Driven Jaynes–Cummings model with a Kerr term: sixth level of a sector

A doublet (σz = ±1, σ₊ = σ₋† = |↑⟩⟨↓|) couples to an untruncated oscillator a. In units of a's quantum,
H = a†a + 0.1σz + 0.05a†²a² + 0.2(aσ₊ + a†σ₋) + (σ₊ + σ₋).
Enclose the sixth-lowest eigenvalue E among the states that H connects to |0,↓⟩ (no quanta).

Bounds are rounded outwards (lower ones down, upper ones up). Gaps come from the printed numbers.

aσ₊ annihilates |0,↓⟩, and σ₊ and a†σ₋ alternately generate |0,↓⟩, |0,↑⟩, |1,↓⟩, |1,↑⟩, |2,↓⟩, …. In this chain d(n) = ⟨n|H|n⟩ and β(n) = ⟨n−1|H|n⟩², counting sites from 0.
|j,↓⟩: d(2j) = 0.05j² + 0.95j − 0.1, β(2j) = 0.04j.
|j,↑⟩: d(2j+1) = 0.05j² + 0.95j + 0.1, β(2j+1) = 1.
Thus d = −0.1, 0.1, 0.9, 1.1, 2, 2.2, 3.2, 3.4, … and β = 0, 1, 0.04, 1, 0.08, 1, 0.12, 1, ….

For any weight q > 0, a link can lower the energy by at most qψ(n)² + (β/q)ψ(n−1)², by a completed square. So H ≥ diag R, with R(n) = d(n) − q(n) − β(n+1)/q(n+1) and q(0) = 0. For the tail, q(2j) = 0.2j and q(2j+1) = 0.8 give
R(2j) = 0.05j² + 0.95j − 0.1 − 0.2j − 1.25 = 0.05j² + 0.75j − 1.35,
R(2j+1) = 0.05j² + 0.95j + 0.1 − 0.8 − 0.2 = 0.05j² + 0.95j − 0.9.
Beyond site 10, R(n) ≥ R(12) = 4.95 ≥ x = 2.25, so there the pivots of H − x, eliminated inwards by p(n) = d(n) − x − β(n+1)/p(n+1), are at least q(n). From q(11) = 0.8, rounding down:
p(10): 3.65 − 1/0.8 → 2.4
p(9): 2.45 − 0.2/2.4 → 2.366
p(8): 2.25 − 1/2.366 → 1.827
p(7): 1.15 − 0.16/1.827 → 1.062
p(6): 0.95 − 1/1.062 → 0.008
p(5): −0.05 − 0.12/0.008 → −15.05
p(4): −0.25 + 1/15.05 → −0.184
p(3): −1.15 + 0.08/0.184 → −0.716
p(2): −1.35 + 1/0.716 → 0.046
p(1): −2.15 − 0.04/0.046 → −3.02
p(0): −2.35 + 1/3.02 → −2.019
With five negative pivots, Sylvester's law of inertia allows at most five levels below x, so E ≥ 2.25.

Cutting the chain after site 10 can only raise each level (Ritz). At x = 2.252, rounding up:
p(10): 3.648 → 3.648
p(9): 2.448 − 0.2/3.648 → 2.394
p(8): 2.248 − 1/2.394 → 1.831
p(7): 1.148 − 0.16/1.831 → 1.061
p(6): 0.948 − 1/1.061 → 0.006
p(5): −0.052 − 0.12/0.006 → −20.052
p(4): −0.252 + 1/20.052 → −0.202
p(3): −1.152 + 0.08/0.202 → −0.755
p(2): −1.352 + 1/0.755 → −0.027
p(1): −2.152 + 0.04/0.027 → −0.67
p(0): −2.352 + 1/0.67 → −0.859
Six are negative, so E < 2.252.

Likewise, with more digits and enough sites to converge, for levels 1 to 7:
level | uncoupled | lower | upper
1 | −0.1 | −1.0177 | −1.0176
2 | 0.1 | −0.0298 | −0.0297
3 | 0.9 | 0.9932 | 0.9933
4 | 1.1 | 1.0699 | 1.0700
5 | 2 | 2.0133 | 2.0134
6 | 2.2 | 2.2514 | 2.2515
7 | 3.2 | 3.1306 | 3.1307
Levels 3 and 4 stay at least 0.0766 apart.

Levels 5 to 7 have the mean spacing D ≈ 0.559. Each row is a separate certificate, whose pivots keep more digits than the worked ones.
last site kept | lower (pivots) | upper (chain cut there) | gap/D | time
5 | 1.35 (tail) | 3.13 | 3.2 | 2 ms
6 | 2.06 | 2.93 | 1.6 | 2 ms
7 | 2.202 | 2.288 | 0.15 | 3 ms
9 | 2.25094 | 2.25167 | 0.0013 | 3 ms
10 | 2.251385 | 2.251486 | 1.8e-4 | 3 ms
12 | 2.251470678 | 2.251470742 | 1.1e-7 | 4 ms
(tail): set by the least R further out.

The uncertified eigenvector's largest weights are 46.4% on |3,↓⟩, 41.2% on |3,↑⟩ and 5.6% on |2,↓⟩, with ⟨a†a⟩ ≈ 2.88 and ⟨σz⟩ ≈ −0.112.